Exactly solvable pieces for the SU(3) Heisenberg model on the J₁–J₂ diamond lattice, J = (1, 1)

SU(3) spins, each with three colours, sit on the infinite J₁–J₂ diamond lattice. Its 3D cell has two sites (A1, A2), and A2(1,0,0) is A2 shifted by (1,0,0) cells. Each cell's 16 bonds form two symmetry classes:
class 1, J₁ = 1: A1–A2, A1–A2(1,0,0), A1–A2(0,1,0), A1–A2(0,0,−1) (first neighbours, making a connected net)
class 2, J₂ = 1: A1–A1(1,0,0), A1–A1(0,1,0), A1–A1(0,0,1), A1–A1(1,−1,0), A1–A1(1,0,1), A1–A1(0,1,1), A2–A2(1,0,0), A2–A2(0,1,0), A2–A2(0,0,1), A2–A2(1,−1,0), A2–A2(1,0,1), A2–A2(0,1,1) (second neighbours, making separate nets)
H = Σ J Pᵢⱼ counts each bond once, and Pᵢⱼ swaps two sites' colours. Bound the ground-state energy per site, e.

Decimal bounds are rounded outwards (lower ones down, upper ones up). Gaps and percentages come from the printed numbers.

Let pₖ be the mean of ⟨P⟩ over class k. The classes have 2 and 6 bonds per site, so e = 2p₁ + 6p₂. An operator inequality on a small piece, averaged over its symmetry copies, constrains p₁ and p₂ in any state. Minimizing e under such constraints gives a lower bound. A piece's sites are numbered as listed. The sum C of all swaps within a set equals Σ (column − row) over the boxes of its Young diagram, which has at most three rows, and subsets' diagrams combine by the Littlewood–Richardson rule. Diagrams are given by row lengths, in the order of the C terms.

Single bonds allow −1 ≤ p₁, p₂ ≤ 1, so e ≥ −8, with the optimum p = (−1, −1).

Stars.
(a) On the 16-arm star {A1, A2, A1(1,0,0), A1(−1,0,0), A1(0,1,0), A1(0,−1,0), A1(0,0,1), A1(0,0,−1), A2(1,0,0), A2(0,1,0), A2(0,0,−1), A1(1,−1,0), A1(−1,1,0), A1(1,0,1), A1(−1,0,−1), A1(0,1,1), A1(0,−1,−1)}, the sum of the 16 swaps = C(1…17) − C(2…17) has minimum −2, at [8,8,1] [8,8] (C = 46, 48), [9,7,1] [9,7] (C = 48, 50), [10,6,1] [10,6] (C = 52, 54) and others, and next −1. Its four class-1 and twelve class-2 bonds give 4p₁ + 12p₂ ≥ −2, which the last optimum's −16 violates.
By (a), e = (1/2)(4p₁ + 12p₂) ≥ −1, now at p = (0, −1/6).

Simplices.
(b) On the tetrahedron {A1, A1(1,0,0), A1(1,−1,0), A1(1,0,1)}, P₁₂+P₁₃+P₁₄+P₂₃+P₂₄+P₃₄ = C(1…4) has minimum −2, at [2,1,1], and next 0, at [2,2]. Its six bonds of class 2 give 6p₂ ≥ −2, which the last optimum's −1 satisfies.
They gain nothing, as p = (0, −1/6) still satisfies all 4 inequalities kept for these pieces. The others aren't listed here.

Complete multipartite pieces.
(c) On the complete multipartite graph of 1 + 1 + 5 sites {A1, A1(1,0,0), A1(0,1,0), A1(0,0,−1), A2(1,0,0), A1(1,−1,0), A1(1,0,1)}, P₁₂+P₁₃+P₁₄+P₁₅+P₁₆+P₁₇+P₂₃+P₂₄+P₂₅+P₂₆+P₂₇ = C(1…7) − C(3…7) has minimum −3, at [3,2,2] [3,2] (C = −1, 2) and [5,1,1] [5] (C = 7, 10), and next −2, at [4,2,1] [4,1] (C = 3, 5). Its two class-1 and nine class-2 bonds give 2p₁ + 9p₂ ≥ −3, which the last optimum's −3/2 satisfies.
They gain nothing, as p = (0, −1/6) still satisfies all 9 inequalities kept for these pieces. The others aren't listed here.

Pieces with weighted inner bonds gain nothing, as p = (0, −1/6) still satisfies all 84 inequalities kept for these pieces, which aren't listed here.

Trial states give upper bounds.
A group of n sites, antisymmetrized in n colours, has P = −1 inside. Between groups of n and m sites with s colours in common, ⟨P⟩ = s/(nm).
Colour {A1, A2(0,1,0)} with 1,2, {A2, A2(−1,1,0)} with 2,3, {A1(0,0,1), A1(0,−1,1)} with 1,3, {A2(0,0,1), A1(0,0,2)} with 1,2, {A2(0,−1,1), A2(0,0,2)} with 1,3 and {A1(0,−1,2), A1(0,0,3)} with 2,3, and repeat by (1,0,2), (1,−1,−1) and (0,2,0). Then p₁ = (2 × (−1) + 17 × 1/4 + 5 × 1/2)/24 = 19/96 and p₂ = (4 × (−1) + 59 × 1/4 + 9 × 1/2)/72 = 61/288, so e ≤ 5/3 < 1.6667.
Colour {A1, A1(0,1,0), A2(0,1,0)} with 1,2,3 and {A2, A1(0,0,1), A2(0,0,1)} with 1,2,3, and repeat by (1,0,0), (1,−2,1) and (0,1,1). Then p₁ = (4 × (−1) + 8 × 1/3)/12 = −1/9 and p₂ = (2 × (−1) + 34 × 1/3)/36 = 7/27, so e ≤ 4/3 < 1.3334.
Random colours have e = 8/3, and the second state gains 4/3 on that.

Each row keeps the pieces above it, except in the last column. Gaps run from the exact fractions above to the 4/3 of the second state, relative to that gain.
pieces added | inequalities kept for these pieces (the strongest for each left side) | e ≥ | gap | e ≥ from these and single bonds
single bonds | 4 | −8.0000 | 700% | −8.0000
stars | 4 | −1.0000 | 175% | −1.0000
simplices | 4 | −1.0000 | 175% | −2.0000
complete multipartite pieces | 9 | −1.0000 | 175% | −2.1177
pieces with weighted inner bonds | 84 | −1.0000 | 175% | −1.7392
The last column also rests on:
  4p₁ + 6p₂ ≥ −2, from equal weights on the 5-site simplex {A1, A2, A1(−1,0,0), A1(0,−1,0), A1(0,0,1)}
  7p₁ + 6p₂ ≥ −3, from equal weights on the complete multipartite graph of 1 + 1 + 6 sites {A1, A2, A1(−1,0,0), A1(0,−1,0), A1(0,0,1), A2(1,0,0), A2(0,1,0), A2(0,0,−1)}
  16p₁ + 57p₂ ≥ −17, from weights 9 (1–2), 6 (1–3, 1–4, 1–5, 1–6, 1–7, 2–3, 2–4, 2–5, 2–6, 2–7) and 2 (5–6, 5–7) on the 7-site piece {A1, A1(1,0,0), A1(0,1,0), A1(0,0,−1), A2(1,0,0), A1(1,−1,0), A1(1,0,1)}
  7p₁ + 12p₂ ≥ −3, from weights 1 (1–2, 1–3, 1–4, 1–5, 1–6, 1–7, 1–8, 2–3, 2–4, 2–5, 2–6, 2–7, 2–8, 3–4, 3–5, 4–5, 6–7, 6–8, 7–8) on the 8-site piece {A1, A2, A1(−1,0,0), A1(0,−1,0), A1(0,0,1), A2(1,0,0), A2(0,1,0), A2(0,0,−1)}
  for simplices, e = (1/2)(6p₂) + (1/2)(4p₁ + 6p₂) ≥ −1 − 1 = −2
  for complete multipartite pieces, e = (10/17)(2p₁ + 9p₂) + (2/17)(7p₁ + 6p₂) ≥ −30/17 − 6/17 = −36/17
  for pieces with weighted inner bonds, e = (2/23)(16p₁ + 57p₂) + (2/23)(7p₁ + 12p₂) ≥ −34/23 − 6/23 = −40/23
Of the inequalities kept in all rows together, 94 aren't printed above, as no bound in the table needs them.

So −1.0000 ≤ e ≤ 1.3334. With e ≤ 4/3, single bonds and the lettered inequalities force −0.334 ≤ p₂ ≤ 0.556.

Varying J₂ alone also uses:
  4p₁ ≥ −2, from equal weights on the four-arm star {A1, A2, A2(1,0,0), A2(0,1,0), A2(0,0,−1)}
  12p₂ ≥ −2, from equal weights on the twelve-arm star {A1, A1(1,0,0), A1(−1,0,0), A1(0,1,0), A1(0,−1,0), A1(0,0,1), A1(0,0,−1), A1(1,−1,0), A1(−1,1,0), A1(1,0,1), A1(−1,0,−1), A1(0,1,1), A1(0,−1,−1)}
  24p₁ + 24p₂ ≥ −6, from weights 6 (1–2), 3 (1–3, 1–4, 1–5, 1–6, 1–7, 1–8, 2–3, 2–4, 2–5, 2–6, 2–7, 2–8) and 1 (3–4, 3–5, 4–5, 6–7, 6–8, 7–8) on the 8-site piece {A1, A2, A1(−1,0,0), A1(0,−1,0), A1(0,0,1), A2(1,0,0), A2(0,1,0), A2(0,0,−1)}
The bound is then a broken line:
J₂ | optimal p | e ≥
0 to 1/3 | (−1/2, 1/4) | −1 + (3/2)J₂
1/3 to 1 | (−1/8, −1/8) | −1/4 − (3/4)J₂
1 to 2 | (0, −1/6) | −J₂